Local energies for the spin-1/2 XXZ model on a graph of six sites and ten bonds

The bonds ⟨ij⟩ are 1–2, 1–3, 1–4, 2–4, 2–5, 3–4, 3–5, 3–6, 4–6, 5–6. H = Σ J [Δ SᵢᶻSⱼᶻ − SᵢˣSⱼˣ − SᵢʸSⱼʸ], in the sector whose total Sᶻ is N below its maximum. Enclose the lowest eigenvalue E₀ for
  (a) N = 3; J = 4; Δ = 2
  (b) N = 3; J = 4; Δ = 3

Bounds are rounded outwards (lower ones down, upper ones up). Percentages come from the rounded numbers as printed.

(a) No off-diagonal element is positive, so by Perron–Frobenius some ground state is nonnegative and has every symmetry. Up to the site permutation (1 6)(2 5)(3 4), and flipping all spins, the amplitudes (with their weights) are ψ₁ on ↓↓↓↑↑↑ (2), ψ₂ on ↓↓↑↓↑↑ (2), ψ₃ on ↓↓↑↑↓↑ (4), ψ₄ on ↓↓↑↑↑↓ (4), ψ₅ on ↓↑↓↑↓↑ (2), ψ₆ on ↓↑↓↑↑↓ (4), ψ₇ on ↓↑↑↓↓↑ (2). The weight w counts the configurations that share an amplitude. H is symmetric for the squared norm Σ wψ², and ⟨H⟩ = Σ wψ(Hψ)/Σ wψ². On the amplitudes, H acts as
  (Hψ)₁ = −4ψ₁ − 2ψ₂ − 4ψ₃ − 4ψ₄ − 2ψ₅
  (Hψ)₂ = −2ψ₁ + 4ψ₂ − 4ψ₄ − 2ψ₇
  (Hψ)₃ = −2ψ₁ − 2ψ₄ − 4ψ₆ − 2ψ₇
  (Hψ)₄ = −2ψ₁ − 2ψ₂ − 2ψ₃ − 10ψ₄ − 2ψ₅ − 2ψ₆ − 2ψ₇
  (Hψ)₅ = −2ψ₁ − 4ψ₄ − 4ψ₅ − 4ψ₆ − 2ψ₇
  (Hψ)₆ = −4ψ₃ − 2ψ₄ − 2ψ₅ − 6ψ₆ − 2ψ₇
  (Hψ)₇ = −2ψ₂ − 4ψ₃ − 4ψ₄ − 2ψ₅ − 4ψ₆ − 12ψ₇
The row sums are −16, −4, −10, −22, −16, −16, −28, so E₀ ≥ −28 (Gershgorin).

For any positive ψ, the lowest level is a weighted average of the entry-by-entry ratios Hψ/ψ, as the overlap of ψ with that nonnegative ground state shows. So the least ratio is a lower bound (Barta), while ⟨H⟩ is an upper bound. ψ = (3, 2, 2, 4, 3, 3, 6) gives Hψ = (−46, −26, −38, −78, −58, −52, −118), with ratios of about −15.33, −13, −19, −19.5, −19.33, −17.33, −19.67. The least gives E₀ ≥ −59/3 ≥ −19.6667, and ⟨H⟩ = (−276 − 104 − 304 − 1248 − 348 − 624 − 1416)/(18 + 8 + 16 + 64 + 18 + 36 + 72) = −540/29 ≤ −18.6206.

ψ = (7, 5, 6, 12, 9, 8, 19) gives Hψ = (−128, −80, −108, −228, −168, −152, −360), with ratios of about −18.29, −16, −18, −19, −18.67, −19, −18.95. The least gives E₀ ≥ −19, and ⟨H⟩ = (−1792 − 800 − 2592 − 10944 − 3024 − 4864 − 13680)/(98 + 50 + 144 + 576 + 162 + 256 + 722) = −4712/251 ≤ −18.7729.

ψ = (29, 19, 25, 52, 39, 35, 83) gives Hψ = (−540, −356, −468, −980, −728, −658, −1560), with ratios of about −18.62, −18.74, −18.72, −18.85, −18.67, −18.8, −18.80. The least gives E₀ ≥ −245/13 ≥ −18.8462, and ⟨H⟩ = (−31320 − 13528 − 46800 − 203840 − 56784 − 92120 − 258960)/(1682 + 722 + 2500 + 10816 + 3042 + 4900 + 13778) = −6763/360 ≤ −18.7861.

Hence −18.8462 ≤ E₀ ≤ −18.7861, a gap of 0.89% of the trial energy's depth below the best unsymmetrized configuration (at −12). Numerically (uncertified) E₀ ≈ −18.7864, so the lower bound has over 99% of the slack.

(b) Now
  (Hψ)₁ = −6ψ₁ − 2ψ₂ − 4ψ₃ − 4ψ₄ − 2ψ₅
  (Hψ)₂ = −2ψ₁ + 6ψ₂ − 4ψ₄ − 2ψ₇
  (Hψ)₃ = −2ψ₁ − 2ψ₄ − 4ψ₆ − 2ψ₇
  (Hψ)₄ = −2ψ₁ − 2ψ₂ − 2ψ₃ − 14ψ₄ − 2ψ₅ − 2ψ₆ − 2ψ₇
  (Hψ)₅ = −2ψ₁ − 4ψ₄ − 6ψ₅ − 4ψ₆ − 2ψ₇
  (Hψ)₆ = −4ψ₃ − 2ψ₄ − 2ψ₅ − 8ψ₆ − 2ψ₇
  (Hψ)₇ = −2ψ₂ − 4ψ₃ − 4ψ₄ − 2ψ₅ − 4ψ₆ − 18ψ₇
The row sums are −18, −2, −10, −26, −18, −18, −34, so E₀ ≥ −34.

ψ = (2, 1, 2, 3, 2, 2, 6) gives Hψ = (−38, −22, −30, −72, −48, −46, −142), with ratios of about −19, −22, −15, −24, −24, −23, −23.67. The least gives E₀ ≥ −24, and ⟨H⟩ = (−152 − 44 − 240 − 864 − 192 − 368 − 1704)/(8 + 2 + 16 + 36 + 8 + 16 + 72) = −1782/79 ≤ −22.5569.

ψ = (5, 3, 4, 10, 7, 6, 19) gives Hψ = (−106, −70, −92, −228, −154, −136, −442), with ratios of about −21.2, −23.33, −23, −22.8, −22, −22.67, −23.26. The least gives E₀ ≥ −70/3 ≥ −23.3334, and ⟨H⟩ = (−1060 − 420 − 1472 − 9120 − 2156 − 3264 − 16796)/(50 + 18 + 64 + 400 + 98 + 144 + 722) = −4286/187 ≤ −22.9197.

ψ = (20, 14, 18, 44, 30, 27, 89) gives Hψ = (−456, −310, −414, −1012, −682, −614, −2046), with ratios of about −22.8, −22.14, −23, −23, −22.73, −22.74, −22.99. The least gives E₀ ≥ −23, and ⟨H⟩ = (−18240 − 8680 − 29808 − 178112 − 40920 − 66312 − 364188)/(800 + 392 + 1296 + 7744 + 1800 + 2916 + 15842) ≤ −22.9379.

Hence −23 ≤ E₀ ≤ −22.9379, a gap of 1.3% of the trial energy's depth below the best unsymmetrized configuration (at −18). Numerically E₀ ≈ −22.9388, so the lower bound has 99% of the slack.